Frustrating spins 1 on an 8-site fragment of the face-centred cubic lattice

All 8 sites have spin s = 1. H = Σ J Sᵢ·Sⱼ over 13 bonds:
J = 1 on 1–3, 2–3, 3–4, 3–6, 3–7, 4–5, 6–8
J = x on 1–2, 1–4, 2–6, 4–6, 4–7, 6–7
As x rises from 0, bound the first point x* at which the ground state's total spin changes.

Bounds are rounded outwards (lower ones down, upper ones up), and the intercepts and slopes of the states' lines are rounded up. Percentages come from the printed bounds.

Write H = A + xB. For x ≤ 0, Lieb–Mattis applies to the sublattices {1,2,4,6,7} and {3,5,8}, of spins 5×1 = 5 and 3×1 = 3, so S = 2. Let E be the lowest energy with S = 2, and F that of the other 8 sectors. Certified diagonalization (<0.1 s) gives, at x = 0:
S | multiplets | energy ≥ | slope ⟨B⟩ ≤
0 | 91 | −7.248 | 0.325
1 | 232 | −8.177 | 1.978
2 | 280 | −9.135 | 4.703
3 | 238 | −8.461 | 4.787
4 | 154 | −7.551 | 4.683
5 | 76 | −5.970 | 5.459
The 3 sectors left out have energy ≥ −4.131.

Split B into solvable pieces, with S(…) summing spins:
  0.5 S₁·S(2,4) ≥ −0.5×1×(2 + 1) = −1.5; likewise S₂·S(1,6)
  0.5 S(4,6,7)² ≥ 0
  0.5 S₁·S₄ ≥ −0.5×1×(1 + 1) = −1; likewise S₂·S₆
Pairs in several pieces get their full J: 2×0.5 = 1 on 1–2, 1–4 (and pairs equivalent by symmetry). Subtract the squares' s(s+1) terms, 1.5×2 = 3. So B ≥ −2×1.5 − 2×1 − 3 = −8. By Weyl, F ≥ −8.461 − 8x while E's state at x = 0 gives E ≤ −9.134 + 4.703x, so x* ≥ 0.673/12.703 ≥ 0.0529.

E and F are concave, so they lie above their chords and below their states' lines ⟨A⟩ + x⟨B⟩. The spin holds while one of E's lines is under F's chords, and has changed once one of F's lines is under E's chords. A coarse scan first finds the spin changed at x = 0.5, so start there.
x = 0.5: E ≥ −8.135 with line −7.357 − 1.555x, and F ≥ −8.324 (S = 1) with line −6.952 − 2.742x.
  −9.134 + 4.703x minus F's chord is −0.673 at 0 and 1.5415 at 0.5, so x* ≥ 0.5×0.673/2.2145 ≥ 0.15.
  −6.952 − 2.742x minus E's chord is 2.183 at 0 and −0.188 at 0.5, so x* ≤ 0.5×2.183/2.371 ≤ 0.47.
x = 0.3: E ≥ −8.115 with line −8.552 + 1.461x, and F ≥ −7.955 (S = 1) with line −7.709 − 0.817x.
  [0, 0.3] is safe: at worst, where two of E's lines meet at 0.582/3.242, −8.289 < −8.159.
  −8.552 + 1.461x minus F's chord is −0.1587 at 0.3 and 0.5025 at 0.5, so x* ≥ 0.3 + 0.2×0.1587/0.6612 ≥ 0.348.
  −6.952 − 2.742x minus E's chord is 0.3404 at 0.3 and −0.188 at 0.5, so x* ≤ 0.3 + 0.2×0.3404/0.5284 ≤ 0.429.
x = 0.4: E ≥ −8.049 with line −7.996 − 0.13x, and F ≥ −8.091 (S = 1) with line −7.337 − 1.882x.
  −7.996 − 0.13x minus F's chord is −0.08 at 0.3 and 0.043 at 0.4, so x* ≥ 0.3 + 0.1×0.08/0.123 ≥ 0.365.
  −7.337 − 1.882x minus E's chord is 0.2134 at 0.3 and −0.0408 at 0.4, so x* ≤ 0.3 + 0.1×0.2134/0.2542 ≤ 0.384.
x = 0.37: E ≥ −8.0517 with line −8.1754 + 0.3347x, and F ≥ −8.0386 (S = 1) with line −7.4535 − 1.5812x.
  [0.3, 0.37] is safe: at worst, at 0.37, −8.051 < −8.039.
  −8.1754 + 0.3347x minus F's chord is −0.012961 at 0.37 and 0.04948 at 0.4, so x* ≥ 0.37 + 0.03×0.012961/0.062441 ≥ 0.3762.
  −7.4535 − 1.5812x minus E's chord is 0.013156 at 0.37 and −0.03698 at 0.4, so x* ≤ 0.37 + 0.03×0.013156/0.050136 ≤ 0.3779.
x = 0.379: E ≥ −8.0493 with line −8.1226 + 0.1936x, and F ≥ −8.0533 (S = 1) with line −7.4189 − 1.6735x.
  −8.1226 + 0.1936x minus F's chord is −0.012368 at 0.37 and 0.0040744 at 0.379, so x* ≥ 0.37 + 0.009×0.012368/0.0164424 ≥ 0.3767.
  −7.4189 − 1.6735x minus E's chord is 0.013605 at 0.37 and −0.0038565 at 0.379, so x* ≤ 0.37 + 0.009×0.013605/0.0174615 ≤ 0.3771.

So 0.3767 ≤ x* ≤ 0.3771. The width is 0.11% of the lower end, and Weyl's bound reached 14% of that end. To first order in x, S = 1 would cross at (−8.177 + 9.135)/(4.703 − 1.978) ≈ 0.352. Classical spins start to cant near 0.217. Further diagonalization finds a ground state with S = 1 at x = 0.378 and 0.5; S = 0 at x = 1, 1.5, 2, 3, 5 and 10.